Weighted Anderson clusters for the spin-1 Heisenberg chain with bond pattern J, J, J′, J′

Each cell n ∈ ℤ has spins aₙ, bₙ, cₙ and dₙ of length 1 (ħ = 1), and

H = Σₙ [aₙ·bₙ + bₙ·cₙ + 0.25 (cₙ·dₙ + dₙ·aₙ₊₁)].

Bound the ground-state energy per cell, e, by sharing each coupling among its copies in a finite cluster, equally and then optimally.

Gaps and percentage ranges come from the printed, rounded bounds, and the ranges are rounded outwards (lower ends down, upper ends up).

If the translates of K add up to H, then e is at least K's lowest level. All bounds are verified and rounded outwards. On the consecutive sites c₁, d₁, a₂, b₂, c₂, d₂ (written c₁…d₂), equal shares give

K = a₂·b₂ + b₂·c₂ + (1/8) (c₁·d₁ + c₂·d₂) + (1/4) d₁·a₂.

The lowest sectors of K begin at −3.6434 for total spin 0 (15 multiplets), −3.603 for 1 (36), −3.462 for 2 (40) and −3.141 for 3 (29). So e ≥ −3.644.

The lowest multiplet has ⟨c₁·d₁⟩ = −1.56 and ⟨c₂·d₂⟩ = −1.31. To first order, moving part of a positive coupling to a copy with a higher mean raises the level. Optimizing and rounding gives

K = a₂·b₂ + b₂·c₂ + 0.25 c₂·d₂ + 0.25 d₁·a₂.

The lowest sectors of K begin at −3.6182 for total spin 0, −3.6182 for 1, −3.6182 for 2 and −3.225 for 3. So e ≥ −3.619. These shares leave c₁ out altogether.

Matrix-product states of bond dimension χ give e ≤ −3.436 (χ = 2), −3.521 (χ = 4), −3.581 (χ = 8), −3.58399 (χ = 16) and −3.5844 (χ = 32 to 48). For 8 of the 16 clusters tried, picked by their results, the table has the lower bound with equal shares, that level's total spin, and the bound with optimized shares. A gap is the distance to −3.5844 as a fraction of |e| ≈ 3.5844.

cluster | spins | states | equal shares | total spin | gap | optimized | gap | time
a₁…a₂ | 5 | 243 | −3.681 | 1 | 2.7% | −3.681 | 2.7% | 0.01 s
b₁…b₂ | 5 | 243 | −4.172 | 1 | 16% | −4.172 | 16% | 0.01 s
c₁…c₂ | 5 | 243 | −3.681 | 1 | 2.7% | −3.681 | 2.7% | 0.01 s
d₁…d₂ | 5 | 243 | −3.619 | 1 | 0.97% | −3.619 | 0.97% | 0.01 s
c₁…d₂ | 6 | 729 | −3.644 | 0 | 1.7% | −3.619 | 0.97% | 0.03 s
c₁…a₃ | 7 | 2187 | −3.664 | 1 | 2.2% | −3.613 | 0.80% | 0.06 s
a₁…d₂ | 8 | 6561 | −3.627 | 0 | 1.2% | −3.613 | 0.80% | 0.2 s
d₁…d₃ | 9 | 19683 | −3.602 | 1 | 0.49% | −3.5945 | 0.28% | 0.5 s

So −3.5945 ≤ e ≤ −3.5844. The lower bound comes from the row d₁…d₃, whose shares are listed below. The cluster b₁…b₂, which cuts a₁·b₁ on the left and b₂·c₂ on the right, leaves an optimized gap of 0.5876, which is 17 times the 0.0346 of d₁…d₂, which cuts c₁·d₁ on the left and d₂·a₃ on the right.

On d₁…d₃, the rounded shares below, listed from left to right, prove e ≥ −3.5945. At the optimum, some state of the lowest level gives all copies of a term one mean. The means are uncertified.

term | copies' means at equal shares | new shares | common mean at the optimum | trial state
aₙ·bₙ | −1.47, −1.49 | 0.47, 0.53 | −1.480 | −1.479
bₙ·cₙ | −1.49, −1.47 | 0.53, 0.47 | −1.480 | −1.479
cₙ·dₙ | −1.21, −1.36 | 0.18, 0.07 | −1.269 | −1.252
dₙ·aₙ₊₁ | −1.36, −1.21 | 0.07, 0.18 | −1.269 | −1.252

The classical energy is −2.5, so fluctuations deepen it by 43.3 to 43.8%. Linear spin-wave theory gives −3.5209, above [−3.5945, −3.5844].

With coupling J on cₙ·dₙ and dₙ·aₙ₊₁, the cluster c₁…d₂ has these rounded best shares. The upper bounds use χ ≤ 16.

J | equal-share bound | shares of cₙ·dₙ | e ≥ | e ≤
0.125 | −3.315 | 0, 0.125 | −3.298 | −3.279
0.375 | −3.983 | 0, 0.375 | −3.957 | −3.903
0.5 | −4.329 | 0, 0.5 | −4.310 | −4.232
0.75 | −5.039 | 0.25, 0.5 | −5.034 | −4.911